Ground state of 4 logarithmic charges on the half-line x > −6 beside 2 fixed charges

4 classical unit charges move on the half-line x > −6, with the pair energy −ln|x − x′|. Each also has the energy U(x) = (1/2)x − ln|x + 6| − 2 ln|x|, from a uniform field, a charge 1 fixed at −6 and a charge 2 fixed at 0. Find the lowest energy E₀, and how many charges lie on each side of 0.

Bounds, including the cost of any other n, are rounded outwards (lower ones down, upper ones up). Gaps come from the printed bounds.

With the order fixed, and the number n of charges left of 0, every term is convex, so the energy lies above its tangent plane and a stationary point is that sector's minimum. Following Stieltjes, let y = Π(x − x_i). The force on x_i from the other mobile charges is y″/(2y′), and must equal U′ = 1/2 − 1/(x + 6) − 2/x. So (x² + 6x)y″ + (−x² + 24)y′ vanishes at all 4 zeros of y, and is a multiple of y. The leading power fixes the factor as −4x + λ, with λ still free.

Moving −4xy to the left leaves a tridiagonal eigenvalue problem for λ:
1 ↦ 4x
x ↦ 3x² + 24
x² ↦ 2x³ + 2x² + 60x
x³ ↦ x⁴ + 6x³ + 108x²
x⁴ ↦ 12x⁴ + 168x³
The leading minors of λ minus this matrix, by the three-term recursion, are
λ
λ² − 96
λ³ − 2λ² − 276λ + 192
λ⁴ − 8λ³ − 480λ² + 1848λ + 19584
λ⁵ − 20λ⁴ − 552λ³ + 7944λ² + 43776λ − 267264

The last has 5 real roots. Each gives a y with a different n, as isolating its zeros in interval arithmetic shows, so every sector is covered. Σx and E use the unrounded zeros.
λ | Σx | zeros | n | E, at least
−20.099 | 32.099 | 2.139, 5.047, 9.279, 15.635 | 0 | −20.2498
−7.524 | 19.524 | −5.124, 3.298, 7.503, 13.846 | 1 | −26.1171
4.058 | 7.942 | −5.414, −3.956, 5.427, 11.884 | 2 | −28.469056
15.538 | −3.538 | −5.555, −4.502, −2.84, 9.358 | 3 | −27.6357
28.027 | −16.027 | −5.646, −4.823, −3.571, −1.987 | 4 | −23.5022
Each sector attains its E, so −28.469056 ≤ E₀ ≤ −28.469055, with n = 2. Any other n costs at least 0.83 more. For n = 2, y ≈ x⁴ − 7.942x³ − 76.29x² + 233.6x + 1381.

Cluster bounds, for comparison. Averaging over all subsets of m charges, E is 12/(m(m − 1)) times the mean energy of a subset in the weaker field tU, with t = (m − 1)/3. The same equation gives a subset's minimum. The last column is the gap per pair, relative to the unit coupling.
m | t | best positions | minimum | factor | lower bound | gap
2 | 1/3 | −5.095, 9.039 | −5.41473 | 6 | −32.489 | 67%
3 | 2/3 | −5.43, −3.516, 9.284 | −14.72789 | 2 | −29.456 | 16%